Intermediate Hamiltonians for a spiked oscillator

In the continuum in three dimensions, H = −∇² + V(r) (ħ = 1, mass ½), with V(r) = r² + 100/r^(3/2). Bound the lowest level E with ℓ = 0 and with ℓ = 1, by splitting off a solvable harmonic Hamiltonian H₀ and projecting the rest on N functions. Errors, in brackets, are relative to the kinetic energy.

Bounds are rounded outwards (lower ones down, upper ones up). Errors come from the printed numbers.

Write H = H₀ + W with W > 0. By Cauchy–Schwarz, W ≥ Σ|i⟩(B⁻¹)ᵢⱼ⟨j| for any N functions, where Bᵢⱼ = ⟨i|1/W|j⟩. Bazley takes H₀'s lowest eigenstates, so the levels are bounded below by those of an N×N matrix, but capped at the first level of H₀ that is left out. Ritz's upper bound uses ⟨i|W|j⟩ in place of B⁻¹. Integrals and eigenvalues are enclosed in interval arithmetic, and errors are measured from the middle of a validated node count's interval. The tables give that matrix's lowest eigenvalue, the cap, and the resulting bounds.

For ℓ = 0, 29.39699 < E < 29.39700, with a kinetic energy near 0.955, and the next level is between 33.155 and 33.156, with a kinetic energy near 2.84. The base potential r² leaves W = 100/r^(3/2). H₀'s levels begin 3, 7 and 11, and its first two reduced radial functions are r e^(−r²/2) and (1 − 2r²/3)r e^(−r²/2). In the first, ⟨1/W⟩ ≈ 0.01278457, whose inverse 78.2193 replaces ⟨W⟩ ≈ 138.273. For N = 2, with normalized functions, B ≈ [[0.01278457, −0.007828919], [−0.007828919, 0.02397107]] and B⁻¹ ≈ [[97.7741, 31.9329], [31.9329, 52.1462]].
N | matrix's lowest | cap | lower | Ritz | lower, next level
1 | 81.22 | 7 | 7.0 (2350%) | 142 (11800%) | 7.0 (921%)
2 | 41.84 | 11 | 11.0 (1930%) | 49.7 (2130%) | 11.0 (780%)
3 | 32.814 | 15 | 15.0 (1510%) | 35.08 (595%) | 15.0 (639%)
4 | 30.1029 | 19 | 19.0 (1090%) | 30.78 (145%) | 19.0 (498%)
6 | 29.397861 | 27 | 27.00 (251%) | 29.4043 (0.76%) | 27.00 (217%)
The cap sets the lower bound on E at N = 1, 2, 3, 4 and 6.

Lowering the base to r² − 6 makes W more nearly constant, but lowers the caps. In its lowest state, ⟨1/W⟩ ≈ 0.011586123, whose inverse 86.3101 replaces ⟨W⟩ ≈ 144.273. For N = 2, with normalized functions, B ≈ [[0.0115861, −0.00644387], [−0.00644387, 0.0200843]] and B⁻¹ ≈ [[105.057, 33.7066], [33.7066, 60.6046]].
N | matrix's lowest | cap | lower | Ritz | lower, next level
1 | 83.31 | 1 | 1.0 (2970%) | 142 (11800%) | 1.0 (1130%)
2 | 42.52 | 5 | 5.0 (2550%) | 49.7 (2130%) | 5.0 (991%)
3 | 33.108 | 9 | 9.0 (2140%) | 35.08 (595%) | 9.0 (851%)
4 | 30.2160 | 13 | 13.0 (1720%) | 30.78 (145%) | 13.0 (710%)
6 | 29.39914 | 21 | 21.00 (879%) | 29.4043 (0.76%) | 21.0 (428%)
The cap sets the lower bound on E at N = 1, 2, 3, 4 and 6.
The lowered base gives no better lower bound on E at any N up to 6.

For ℓ = 1, 29.567747 < E < 29.567748, with a kinetic energy near 1.13, and the next level is between 33.329 and 33.330, with a kinetic energy near 3.02. With the base r², H₀'s levels begin 5, 9 and 13, and its first two reduced radial functions are r²e^(−r²/2) and (1 − 2r²/5)r²e^(−r²/2). In the first, ⟨1/W⟩ ≈ 0.01917686, whose inverse 52.1462 replaces ⟨W⟩ ≈ 69.1367. For N = 2, with normalized functions, B ≈ [[0.01917686, −0.009096382], [−0.009096382, 0.02924471]] and B⁻¹ ≈ [[61.1715, 19.0270], [19.0270, 40.1124]].
N | matrix's lowest | cap | lower | Ritz | lower, next level
1 | 57.15 | 9 | 9.0 (1820%) | 74.2 (3950%) | 9.0 (806%)
2 | 36.791 | 13 | 13.0 (1470%) | 40.8 (994%) | 13.0 (673%)
3 | 31.375 | 17 | 17.0 (1110%) | 32.64 (272%) | 17.0 (541%)
4 | 29.849 | 21 | 21.00 (758%) | 30.19 (55%) | 21.0 (408%)
6 | 29.5677676 | 29 | 29.00 (50%) | 29.56844 (0.061%) | 29.00 (143%)
The cap sets the lower bound on E at N = 1, 2, 3, 4 and 6.

Lowering the base to r² − 6 makes W more nearly constant, but lowers the caps. In its lowest state, ⟨1/W⟩ ≈ 0.01684752, whose inverse 59.3559 replaces ⟨W⟩ ≈ 75.1367. For N = 2, with normalized functions, B ≈ [[0.01684752, −0.007038532], [−0.007038532, 0.02385596]] and B⁻¹ ≈ [[67.7009, 19.9747], [19.9747, 47.8116]].
N | matrix's lowest | cap | lower | Ritz | lower, next level
1 | 58.36 | 3 | 3.0 (2350%) | 74.2 (3950%) | 3.0 (1000%)
2 | 37.260 | 7 | 7.0 (2000%) | 40.8 (994%) | 7.0 (872%)
3 | 31.575 | 11 | 11.0 (1640%) | 32.64 (272%) | 11.0 (739%)
4 | 29.913 | 15 | 15.0 (1290%) | 30.19 (55%) | 15.0 (607%)
6 | 29.567910 | 23 | 23.00 (581%) | 29.56844 (0.061%) | 23.0 (342%)
The cap sets the lower bound on E at N = 1, 2, 3, 4 and 6.
The lowered base gives no better lower bound on E at any N up to 6.